# Squares built from the electrons' equations of motion: the out-of-plane π electrons of the singlet [CH]N=C=O with its N–C3 bond stretched to 1.35 Å

The singlet C₂HNO (SMILES [CH]N=C=O, with its heavy atoms numbered from the left), with its N–C3 bond stretched from 1.21 to 1.35 Å. Bond lengths in Å: C1–N 1.29; C3–O 1.16. We keep 4 electrons in 4 atom-centred combinations of RHF/6-31G orbitals, and freeze the other 24. They are 1 = p(C1), 2 = p(N), 3 = p(C3), 4 = p(O). Only the Coulomb integrals (pp|qq) are kept, and the mean field of the others is included in h.

H = Σ h_pq E_pq + ½ Σ (pq|rs) (E_pq E_rs − δ_qr E_ps), where E_pq = a†_p↑ a_q↑ + a†_p↓ a_q↓. It is defined by these rounded integrals, in units of 10 millihartree, with h_pq = h_qp and (pq|rs) = (qp|rs) = (rs|pq). Any others are zero.
h11 = −90, h22 = −154, h33 = −150, h44 = −167, h12 = −15, h13 = 2, h23 = −14, h24 = 3, h34 = −19
(11|11) = 62, (11|22) = 35, (11|33) = 20, (11|44) = 14, (22|22) = 74, (22|33) = 34, (22|44) = 21, (33|33) = 66, (33|44) = 38, (44|44) = 84

Proved bounds are rounded outwards, and the gaps between them come from the printed numbers. Means, estimates and other approximate numbers below are rounded one at a time, so a list of them can miss its exact total in the last digit, and one that shows as zero may just be small. The bounds and gains that are used to compare choices come from unrounded coefficients, so a proof with rounded ones can differ from them. Choices that are combined are tuned again together, so their gains do not simply add.

The aim is to bound the lowest energy E of 4 electrons from below, with one pair of squares for each spin orbital. Write a1 = a_1↑, s1↓ = 2 a†_1↓ a_1↓ − 1, z1 = E_11 − 1, T12 = E_12 + E_21 and |A|² = A†A. In these terms,
H = −399 + 10 z1 − 27 z2 − 25 z3 − 52 z4 − 15 T12 + 2 T13 − 14 T23 + 3 T24 − 19 T34 + 31 z1² + 37 z2² + 33 z3² + 42 z4² + 35 z1 z2 + 20 z1 z3 + 14 z1 z4 + 34 z2 z3 + 21 z2 z4 + 38 z3 z4

## A trial state

For an upper bound use a Gutzwiller state ψ. Start from the determinant with these molecular orbitals, given as unnormalized combinations of orbitals 1 to 4:
two electrons in each of (−3, −2, 21, 50) and (11, 25, 8, −2)
Expand it in occupations of the original orbitals, and multiply each term by g_p for every doubly occupied p, with g = (0.6, 0.75, 0.9, 0.5).
Summing exactly over its determinants gives, after rounding,
⟨z⟩ ≈ (−0.60, 0.44, −0.21, 0.37), with the variances (0.27, 0.33, 0.37, 0.31)
⟨T12⟩ ≈ 1.45, ⟨T13⟩ ≈ 0.32, ⟨T23⟩ ≈ 0.84, ⟨T24⟩ ≈ −0.48, ⟨T34⟩ ≈ 1.64
and E ≤ −459.43.

## The squares

The commutator [a_p, H] is a sum of hops h_pq a_q, plus a_p times the potential of the other electrons. Take an operator of that form, with adjustable coefficients:
B_p = (φ_p + Δ_p s_p↓) a_p + Σ f_pq a_q, with φ_p = v_p + Σ Λ_pq z_q, and both sums over q ≠ p.
If B_p were exactly [a_p, H − μN], and removing an electron from p and adding one to it each cost a sharp energy w, measured from the chemical potential μ, then w a_p + B_p and w a_p† − B_p† would both annihilate the ground state. Scaling w and B_p together only changes the weight of their squares, so our w needn't be that energy. So let G_p be (|w a_p + B_p|² + |w a_p† − B_p†|²)/4w, plus the same with the spins exchanged. Its terms with six fermion operators cancel, and expanding gives
G_p = w/2 + ½ Σ f_pq (1 − Λ_pq/2w) T_pq + Δ_p (2 z_p² − 1) + (1 + Δ_p/w) φ_p z_p + (Σ f_pq² + Δ_p² + φ_p²)/2w ≥ 0.
We allow an f_pq only where h_pq isn't zero. Then f_pq + f_qp ≈ 2 h_pq would pay for a whole hop, though it is usually best to pay for only part. Each Δ_p takes 2 Δ_p z_p² out of the repulsion, and the constant is least when w² ≈ Σ f_pq² + Δ_p² + v_p². Whatever hopping is left over can still be bounded by filling levels, and whatever repulsion is left over can be dropped, so long as it stays positive.

## Using only each orbital's own repulsion

Begin with every Λ = 0. For charges that add up to zero, the repulsion is at least about 13.89 Σ z², so equal Δ could be at most about 6.9. Tuning all the coefficients numerically, and keeping the best of five attempts after rounding, gives
w1 = 3, B1 = (2.7 + 1.7 s1↓) a1 − 2 a2 − 0.2 a3
w2 = 31.7, B2 = (−13.7 + 10.8 s2↓) a2 − 21.3 a1 − 17.7 a3 + 5.5 a4
w3 = 5.4, B3 = (1 + 1.6 s3↓) a3 − 0.3 a1 − 3 a2 − 4.1 a4
w4 = 30.5, B4 = (−18.5 + 16 s4↓) a4 + 5.3 a2 − 23.3 a3

Expanded and rounded, without the terms that round to zero, these give
G1 ≈ 2.2 + 4.2 z1 − T12 − 0.1 T13 + 3.4 z1²
G2 ≈ 22.4 − 18.4 z2 − 10.7 T12 − 8.9 T23 + 2.8 T24 + 21.6 z2²
G3 ≈ 3.8 + 1.3 z3 − 0.2 T13 − 1.5 T23 − 2.1 T34 + 3.2 z3²
G4 ≈ 18.4 − 28.2 z4 + 2.7 T24 − 11.7 T34 + 32 z4²

What the unrounded G leave is
H − Σ G ≈ −445.8 + 5.8 z1 − 8.6 z2 − 26.3 z3 − 23.8 z4 − 3.4 T12 + 2.3 T13 − 3.7 T23 − 2.4 T24 − 5.3 T34 + 27.6 z1² + 15.4 z2² + 29.8 z3² + 10 z4² + 35 z1 z2 + 20 z1 z3 + 14 z1 z4 + 34 z2 z3 + 21 z2 z4 + 38 z3 z4
Exact elimination shows that its quadratic part W(z), before rounding, is nonnegative for charges that add up to zero, so we can drop the square W(z − m), with the tuned centre m = (−0.37, 0.02, 0.12, 0.23), which has the same sum as z. With the unrounded coefficients, that leaves a constant of at least −392.57 and a matrix of terms in the E_pq whose eigenvalues, rounded down, are −25.04, −13.43, −13.34 and −5.11. Filling the lowest gives E ≥ −392.57 − 2·25.04 − 2·13.43 = −469.51.

The lower bound is at most 10.08 below the upper bound. Evaluating each nonnegative part in ψ shows where that slack lies.

| part | slack |
| --- | --- |
| G1 | 0.28 |
| G2 | 1.54 |
| G3 | 0.22 |
| G4 | 1.97 |
| the dropped square W(z − m) | 4.69 |
| the one-electron part, above its minimum | 1.37 |
| rounding of the total and of the rows above | 0.01 |

## Adding the other orbitals' charges

The Δ are limited by the patterns of charges on which W nearly vanishes, and it is smallest on about (0.1, −0.6, −0.5, 1.0). These squares make each charge fluctuate, but say nothing about how different charges are correlated, so the bound acts as if they fluctuated together in the cheapest way. A term Λ_pq lets G_p limit the covariance of z_p and z_q, so it should help most where the covariance that the bound assumes is furthest from that in ψ. The table has every pair. The last column is the gain from allowing that pair's two Λ (computed, allowing several squares for each orbital, and not proved).

| pair | covariance that the bound assumes | in ψ | gain |
| --- | --- | --- | --- |
| 1–2 | −0.21 | −0.22 | 1.18 |
| 1–3 | 0.22 | −0.02 | 1.55 |
| 1–4 | −0.16 | −0.02 | 1.14 |
| 2–3 | −0.31 | −0.08 | 1.35 |
| 2–4 | 0.22 | −0.03 | 1.65 |
| 3–4 | −0.26 | −0.27 | 1.27 |

A pair can help with others though not alone, so we start from all those in the table, and leave out each in turn, smallest gain first, if 90% of their combined gain remains. With several squares still allowed, all the pairs in the table would together gain about 2.63, and 2–3 and 2–4 alone give 2.45 of that. Tuning again as before, with just one G for each orbital, gives
w1 = 22.9, B1 = (21 + 13.2 s1↓) a1 − 15.1 a2 − 0.7 a3
w2 = 11.5, B2 = (−1.2 + 3.1 s2↓ − 11 z3 − 13.3 z4) a2 − 7.6 a1 − 9.1 a3 + 2.9 a4
w3 = 17.8, B3 = (3.2 + 6 s3↓ + 1.2 z2) a3 − 0.5 a1 − 9.2 a2 − 13.5 a4
w4 = 23.2, B4 = (−13.6 + 12.3 s4↓ − 1.6 z2) a4 + 3.8 a2 − 17.7 a3

Expanded and rounded, without the terms that round to zero, these give
G1 ≈ 16.7 + 33.1 z1 − 7.6 T12 − 0.4 T13 + 26.4 z1²
G2 ≈ 9.6 − 1.5 z2 + 1.1 z3 + 1.4 z4 − 3.8 T12 − 6.7 T23 + 2.3 T24 + 6.2 z2² + 5.3 z3² + 7.7 z4² − 14 z2 z3 − 16.9 z2 z4 + 12.7 z3 z4
G3 ≈ 11.7 + 0.2 z2 + 4.3 z3 − 0.3 T13 − 4.4 T23 − 6.8 T34 + 12 z3² + 1.6 z2 z3
G4 ≈ 13.6 + 0.9 z2 − 20.8 z4 + 2 T24 − 8.9 T34 + 0.1 z2² + 24.6 z4² − 2.4 z2 z4

What the unrounded G leave is
H − Σ G ≈ −450.6 − 23.1 z1 − 26.6 z2 − 30.4 z3 − 32.6 z4 − 3.7 T12 + 2.6 T13 − 2.8 T23 − 1.3 T24 − 3.4 T34 + 4.6 z1² + 30.7 z2² + 15.7 z3² + 9.7 z4² + 35 z1 z2 + 20 z1 z3 + 14 z1 z4 + 46.4 z2 z3 + 40.3 z2 z4 + 25.3 z3 z4
Exact elimination shows that its quadratic part W(z), before rounding, is nonnegative for charges that add up to zero, so we can drop the square W(z − m), with the tuned centre m = (−0.24, −0.2, 0.24, 0.2), which has the same sum as z. With the unrounded coefficients, that leaves a constant of at least −331.84 and a matrix of terms in the E_pq whose eigenvalues, rounded down, are −37.38, −30.17, −30.16 and −21.09. Filling the lowest gives E ≥ −331.84 − 2·37.38 − 2·30.17 = −466.94.

The lower bound is at most 7.51 below the upper bound. Evaluating each nonnegative part in ψ shows where that slack lies.

| part | slack |
| --- | --- |
| G1 | 2.26 |
| G2 | 1.63 |
| G3 | 0.77 |
| G4 | 1.60 |
| the dropped square W(z − m) | 0.20 |
| the one-electron part, above its minimum | 1.04 |
| rounding of the total and of the rows above | 0.01 |

## Result

So −466.94 ≤ E ≤ −459.43 is proved for this Hamiltonian. The window is 7.51 wide (about 75 millihartree). Diagonalizing in floating point gives E ≈ −459.59, which isn't part of the proof.

# The same method for the out-of-plane π electrons of the singlet [CH]N=C=O with its N–C3 bond stretched to 1.60 Å

The singlet C₂HNO (SMILES [CH]N=C=O, with its heavy atoms numbered from the left), with its N–C3 bond stretched from 1.21 to 1.60 Å. Bond lengths in Å: C1–N 1.29; C3–O 1.16. We keep 4 electrons in 4 atom-centred combinations of RHF/6-31G orbitals, and freeze the other 24. They are 1 = p(C1), 2 = p(N), 3 = p(C3), 4 = p(O). Only the Coulomb integrals (pp|qq) are kept, and the mean field of the others is included in h.

H = Σ h_pq E_pq + ½ Σ (pq|rs) (E_pq E_rs − δ_qr E_ps), where E_pq = a†_p↑ a_q↑ + a†_p↓ a_q↓. It is defined by these rounded integrals, in units of 10 millihartree, with h_pq = h_qp and (pq|rs) = (qp|rs) = (rs|pq). Any others are zero.
h11 = −91, h22 = −148, h33 = −139, h44 = −163, h12 = −15, h13 = 1, h23 = −9, h24 = 3, h34 = −19
(11|11) = 62, (11|22) = 35, (11|33) = 18, (11|44) = 13, (22|22) = 73, (22|33) = 30, (22|44) = 19, (33|33) = 65, (33|44) = 38, (44|44) = 84

The aim is to bound the lowest energy E of 4 electrons from below, with one pair of squares for each spin orbital. Write a1 = a_1↑, s1↓ = 2 a†_1↓ a_1↓ − 1, z1 = E_11 − 1, T12 = E_12 + E_21 and |A|² = A†A. In these terms,
H = −388 + 6 z1 − 27.5 z2 − 20.5 z3 − 51 z4 − 15 T12 + T13 − 9 T23 + 3 T24 − 19 T34 + 31 z1² + 36.5 z2² + 32.5 z3² + 42 z4² + 35 z1 z2 + 18 z1 z3 + 13 z1 z4 + 30 z2 z3 + 19 z2 z4 + 38 z3 z4

## A trial state

For an upper bound use a Gutzwiller state ψ. Start from the determinant with these molecular orbitals, given as unnormalized combinations of orbitals 1 to 4:
two electrons in each of (−2, −1, 22, 50) and (13, 25, 5, −1)
Expand it in occupations of the original orbitals, and multiply each term by g_p for every doubly occupied p, with g = (0.6, 0.75, 0.85, 0.55).
Summing exactly over its determinants gives, after rounding,
⟨z⟩ ≈ (−0.49, 0.43, −0.33, 0.39), with the variances (0.29, 0.32, 0.34, 0.31)
⟨T12⟩ ≈ 1.63, ⟨T13⟩ ≈ 0.23, ⟨T23⟩ ≈ 0.52, ⟨T24⟩ ≈ −0.27, ⟨T34⟩ ≈ 1.71
and E ≤ −444.31.

## Using only each orbital's own repulsion

Begin with every Λ = 0. For charges that add up to zero, the repulsion is at least about 14.3 Σ z², so equal Δ could be at most about 7.2. Tuning all the coefficients numerically, and keeping the best of five attempts after rounding, gives
w1 = 5.9, B1 = (4.6 + 2.8 s1↓) a1 − 4.4 a2 − 0.3 a3
w2 = 29.1, B2 = (−13.6 + 10.7 s2↓) a2 − 21.6 a1 − 12.9 a3 + 3.6 a4
w3 = 4.3, B3 = (1.3 + 1.4 s3↓) a3 − 0.2 a1 − 1.9 a2 − 3.5 a4
w4 = 35.3, B4 = (−21 + 15.8 s4↓) a4 + 4.3 a2 − 28.5 a3

Expanded and rounded, without the terms that round to zero, these give
G1 ≈ 4.3 + 6.8 z1 − 2.2 T12 − 0.2 T13 + 5.6 z1²
G2 ≈ 20.1 − 18.6 z2 − 10.8 T12 − 6.5 T23 + 1.8 T24 + 21.4 z2²
G3 ≈ 3 + 1.7 z3 − 0.1 T13 − T23 − 1.8 T34 + 2.8 z3²
G4 ≈ 23.4 − 30.4 z4 + 2.2 T24 − 14.3 T34 + 31.6 z4²

What the unrounded G leave is
H − Σ G ≈ −438.8 − 0.8 z1 − 8.9 z2 − 22.2 z3 − 20.6 z4 − 2 T12 + 1.3 T13 − 1.6 T23 − T24 − 3 T34 + 25.4 z1² + 15.1 z2² + 29.7 z3² + 10.4 z4² + 35 z1 z2 + 18 z1 z3 + 13 z1 z4 + 30 z2 z3 + 19 z2 z4 + 38 z3 z4
Exact elimination shows that its quadratic part W(z), before rounding, is nonnegative for charges that add up to zero, so we can drop the square W(z − m), with the tuned centre m = (−0.28, 0, 0.02, 0.26), which has the same sum as z. With the unrounded coefficients, that leaves a constant of at least −381.94 and a matrix of terms in the E_pq whose eigenvalues, rounded down, are −20.69, −14.32, −14.26 and −9.44. Filling the lowest gives E ≥ −381.94 − 2·20.69 − 2·14.32 = −451.96.

The lower bound is at most 7.65 below the upper bound.

| part | slack |
| --- | --- |
| G1 | 0.31 |
| G2 | 1.39 |
| G3 | 0.19 |
| G4 | 1.30 |
| the dropped square W(z − m) | 3.62 |
| the one-electron part, above its minimum | 0.82 |
| rounding of the total and of the rows above | 0.02 |

## Adding the other orbitals' charges

The Δ are limited by the patterns of charges on which W nearly vanishes, and it is smallest on about (−0.3, 0.1, −0.8, 1.0). The table has every pair. The last column is the gain from allowing that pair's two Λ (computed, allowing several squares for each orbital, and not proved).

| pair | covariance that the bound assumes | in ψ | gain |
| --- | --- | --- | --- |
| 1–2 | −0.23 | −0.28 | 0.89 |
| 1–3 | 0.24 | −0.01 | 1.40 |
| 1–4 | −0.20 | −0.01 | 1.20 |
| 2–3 | −0.29 | −0.03 | 1.28 |
| 2–4 | 0.24 | −0.01 | 1.46 |
| 3–4 | −0.27 | −0.29 | 0.93 |

A pair can help with others though not alone, so we start from all those in the table, and leave out each in turn, smallest gain first, if 90% of their combined gain remains. With several squares still allowed, all the pairs in the table would together gain about 2.23, and 2–3 and 2–4 alone give 2.14 of that. Tuning again as before, with just one G for each orbital, gives
w1 = 26.5, B1 = (21 + 13.1 s1↓) a1 − 19.5 a2 − 0.5 a3
w2 = 8.9, B2 = (−1.5 + 2.9 s2↓ − 11.4 z3 − 12.7 z4) a2 − 6.6 a1 − 6 a3 + 1.7 a4
w3 = 15.8, B3 = (4.6 + 5.8 s3↓ + z2) a3 − 0.3 a1 − 6.3 a2 − 12.8 a4
w4 = 27.5, B4 = (−15.8 + 12.2 s4↓ − 2 z2) a4 + 3.1 a2 − 22.2 a3

Expanded and rounded, without the terms that round to zero, these give
G1 ≈ 18.9 + 31.4 z1 − 9.8 T12 − 0.3 T13 + 26.2 z1²
G2 ≈ 6.8 − 2 z2 + 1.9 z3 + 2.1 z4 − 3.3 T12 − 4.9 T23 + 1.5 T24 + 5.8 z2² + 7.3 z3² + 9.1 z4² − 15.1 z2 z3 − 16.8 z2 z4 + 16.3 z3 z4
G3 ≈ 10.3 + 0.3 z2 + 6.3 z3 − 0.2 T13 − 3.1 T23 − 6.4 T34 + 11.6 z3² + 1.4 z2 z3
G4 ≈ 17.9 + 1.1 z2 − 22.8 z4 + 1.6 T24 − 11.1 T34 + 0.1 z2² + 24.4 z4² − 2.9 z2 z4

What the unrounded G leave is
H − Σ G ≈ −441.9 − 25.4 z1 − 27 z2 − 28.7 z3 − 30.3 z4 − 2 T12 + 1.4 T13 − T23 − 0.1 T24 − 1.5 T34 + 4.8 z1² + 30.6 z2² + 13.6 z3² + 8.5 z4² + 35 z1 z2 + 18 z1 z3 + 13 z1 z4 + 43.7 z2 z3 + 38.7 z2 z4 + 21.7 z3 z4
Exact elimination shows that its quadratic part W(z), before rounding, is nonnegative for charges that add up to zero, so we can drop the square W(z − m), with the tuned centre m = (−0.35, 0.07, −0.13, 0.41), which has the same sum as z. With the unrounded coefficients, that leaves a constant of at least −339.34 and a matrix of terms in the E_pq whose eigenvalues, rounded down, are −29.09, −26.1, −26.09 and −21.33. Filling the lowest gives E ≥ −339.34 − 2·29.09 − 2·26.1 = −449.72.

The lower bound is at most 5.41 below the upper bound.

| part | slack |
| --- | --- |
| G1 | 1.60 |
| G2 | 1.25 |
| G3 | 0.71 |
| G4 | 1.05 |
| the dropped square W(z − m) | 0.29 |
| the one-electron part, above its minimum | 0.50 |
| rounding of the total and of the rows above | 0.01 |

## Result

So −449.72 ≤ E ≤ −444.31 is proved for this Hamiltonian. The window is 5.41 wide (about 54 millihartree). Diagonalizing in floating point gives E ≈ −444.39, which isn't part of the proof.

# The same method for the out-of-plane π electrons of the singlet [CH]N=C=O with its N–C3 bond stretched to 2.60 Å

The singlet C₂HNO (SMILES [CH]N=C=O, with its heavy atoms numbered from the left), with its N–C3 bond stretched from 1.21 to 2.60 Å. Bond lengths in Å: C1–N 1.29; C3–O 1.16. We keep 4 electrons in 4 atom-centred combinations of RHF/6-31G orbitals, and freeze the other 24. They are 1 = p(C1), 2 = p(N), 3 = p(C3), 4 = p(O). Only the Coulomb integrals (pp|qq) are kept, and the mean field of the others is included in h.

H = Σ h_pq E_pq + ½ Σ (pq|rs) (E_pq E_rs − δ_qr E_ps), where E_pq = a†_p↑ a_q↑ + a†_p↓ a_q↓. It is defined by these rounded integrals, in units of 10 millihartree, with h_pq = h_qp and (pq|rs) = (qp|rs) = (rs|pq). Any others are zero.
h11 = −94, h22 = −127, h33 = −108, h44 = −148, h12 = −15, h23 = −1, h24 = 1, h34 = −18
(11|11) = 62, (11|22) = 34, (11|33) = 14, (11|44) = 11, (22|22) = 73, (22|33) = 20, (22|44) = 14, (33|33) = 64, (33|44) = 38, (44|44) = 84

The aim is to bound the lowest energy E of 4 electrons from below, with one pair of squares for each spin orbital. Write a1 = a_1↑, s1↓ = 2 a†_1↓ a_1↓ − 1, z1 = E_11 − 1, T12 = E_12 + E_21 and |A|² = A†A. In these terms,
H = −346 − 4 z1 − 22.5 z2 − 4 z3 − 43 z4 − 15 T12 − T23 + T24 − 18 T34 + 31 z1² + 36.5 z2² + 32 z3² + 42 z4² + 34 z1 z2 + 14 z1 z3 + 11 z1 z4 + 20 z2 z3 + 14 z2 z4 + 38 z3 z4

## A trial state

For an upper bound use a Gutzwiller state ψ. Start from the determinant with these molecular orbitals, given as unnormalized combinations of orbitals 1 to 4:
two electrons in each of (0, 0, 1, 2) and (4, 5, 0, 0)
Expand it in occupations of the original orbitals, and multiply each term by g_p for every doubly occupied p, with g = (0.5, 0.7, 0.7, 0.7).
Summing exactly over its determinants gives, after rounding,
⟨z⟩ ≈ (−0.21, 0.21, −0.45, 0.45), with the variances (0.27, 0.27, 0.31, 0.31)
⟨T12⟩ ≈ 1.74, ⟨T23⟩ ≈ 0.00, ⟨T24⟩ ≈ 0.00, ⟨T34⟩ ≈ 1.71
and E ≤ −395.71.

## Using only each orbital's own repulsion

Begin with every Λ = 0. For charges that add up to zero, the repulsion is at least about 16.1 Σ z², so equal Δ could be at most about 8.1. Tuning all the coefficients numerically, and keeping the best of five attempts after rounding, gives
w1 = 10.7, B1 = (4.2 + 4.9 s1↓) a1 − 9.2 a2
w2 = 24.2, B2 = (−8.8 + 11 s2↓) a2 − 20.8 a1 − 1.7 a3 + 0.8 a4
w3 = 5, B3 = (3.1 + 2 s3↓) a3 − 0.3 a2 − 4.1 a4
w4 = 39, B4 = (−24.8 + 15.1 s4↓) a4 + 1.2 a2 − 31.9 a3

Expanded and rounded, without the terms that round to zero, these give
G1 ≈ 6.4 + 6.1 z1 − 4.6 T12 + 9.8 z1²
G2 ≈ 14.2 − 12.8 z2 − 10.4 T12 − 0.9 T23 + 0.4 T24 + 22 z2²
G3 ≈ 3.6 + 4.3 z3 − 0.2 T23 − 2.1 T34 + 4 z3²
G4 ≈ 28.3 − 34.4 z4 + 0.6 T24 − 16 T34 + 30.2 z4²

What the unrounded G leave is
H − Σ G ≈ −398.4 − 10.1 z1 − 9.7 z2 − 8.3 z3 − 8.6 z4 + 21.2 z1² + 14.5 z2² + 28 z3² + 11.8 z4² + 34 z1 z2 + 14 z1 z3 + 11 z1 z4 + 20 z2 z3 + 14 z2 z4 + 38 z3 z4
Exact elimination shows that its quadratic part W(z), before rounding, is nonnegative for charges that add up to zero, so we can drop the square W(z − m), with the tuned centre m = (0.16, −0.09, 0.22, −0.29), which has the same sum as z. With the unrounded coefficients, that leaves a constant of at least −372.22 and a matrix of terms in the E_pq whose eigenvalues, rounded down, are −6.6, −6.59, −6.53 and −6.51. Filling the lowest gives E ≥ −372.22 − 2·6.6 − 2·6.59 = −398.6.

The lower bound is at most 2.89 below the upper bound.

| part | slack |
| --- | --- |
| G1 | 0.17 |
| G2 | 0.39 |
| G3 | 0.12 |
| G4 | 0.85 |
| the dropped square W(z − m) | 1.19 |
| the one-electron part, above its minimum | 0.17 |

## Adding the other orbitals' charges

The Δ are limited by the patterns of charges on which W nearly vanishes, and it is smallest on about (−0.4, 0.2, −0.8, 1.0). The table has every pair. The last column is the gain from allowing that pair's two Λ (computed, allowing several squares for each orbital, and not proved).

| pair | covariance that the bound assumes | in ψ | gain |
| --- | --- | --- | --- |
| 1–2 | −0.25 | −0.27 | 0.02 |
| 1–3 | 0.24 | 0.00 | 0.69 |
| 1–4 | −0.24 | 0.00 | 0.70 |
| 2–3 | −0.24 | 0.00 | 0.69 |
| 2–4 | 0.24 | 0.00 | 0.69 |
| 3–4 | −0.24 | −0.31 | 0.03 |

A pair can help with others though not alone, so we start from all those in the table, and leave out each in turn, smallest gain first, if 90% of their combined gain remains. With several squares still allowed, all the pairs in the table would together gain about 0.75, and 1–4 alone gives 0.70 of that. Tuning again as before, with just one G for each orbital, gives
w1 = 17.9, B1 = (6.8 + 8.4 s1↓ + 0.8 z4) a1 − 15.2 a2
w2 = 17.4, B2 = (−6.3 + 8.2 s2↓) a2 − 14.8 a1 − 1.2 a3 + 0.7 a4
w3 = 11.5, B3 = (7.2 + 4.8 s3↓) a3 − 0.8 a2 − 9.4 a4
w4 = 32.8, B4 = (−20.9 + 13 s4↓ + 1.3 z1) a4 + 1.3 a2 − 26.6 a3

Expanded and rounded, without the terms that round to zero, these give
G1 ≈ 10.3 + 10 z1 + 0.3 z4 − 7.6 T12 + 16.8 z1² + 1.2 z1 z4
G2 ≈ 9.9 − 9.3 z2 − 7.4 T12 − 0.6 T23 + 0.4 T24 + 16.4 z2²
G3 ≈ 8.1 + 10.2 z3 − 0.4 T23 − 4.7 T34 + 9.6 z3²
G4 ≈ 23.4 − 0.8 z1 − 29.2 z4 + 0.7 T24 − 13.3 T34 + 26 z4² + 1.8 z1 z4

What the unrounded G leave is
H − Σ G ≈ −397.7 − 13.2 z1 − 13.2 z2 − 14.2 z3 − 14.1 z4 + 14.2 z1² + 20.1 z2² + 22.4 z3² + 16 z4² + 34 z1 z2 + 14 z1 z3 + 8 z1 z4 + 20 z2 z3 + 14 z2 z4 + 38 z3 z4
Exact elimination shows that its quadratic part W(z), before rounding, is nonnegative for charges that add up to zero, so we can drop the square W(z − m), with the tuned centre m = (−0.13, 0.11, 0.11, −0.09), which has the same sum as z. With the unrounded coefficients, that leaves a constant of at least −348.52 and a matrix of terms in the E_pq whose eigenvalues, rounded down, are −12.32, −12.32, −12.29 and −12.29. Filling the lowest gives E ≥ −348.52 − 2·12.32 − 2·12.32 = −397.8.

The lower bound is at most 2.09 below the upper bound.

| part | slack |
| --- | --- |
| G1 | 0.30 |
| G2 | 0.29 |
| G3 | 0.32 |
| G4 | 0.78 |
| the dropped square W(z − m) | 0.32 |
| the one-electron part, above its minimum | 0.07 |
| rounding of the total and of the rows above | 0.01 |

## Result

So −397.80 ≤ E ≤ −395.71 is proved for this Hamiltonian. The window is 2.09 wide (about 21 millihartree). Diagonalizing in floating point gives E ≈ −395.79, which isn't part of the proof.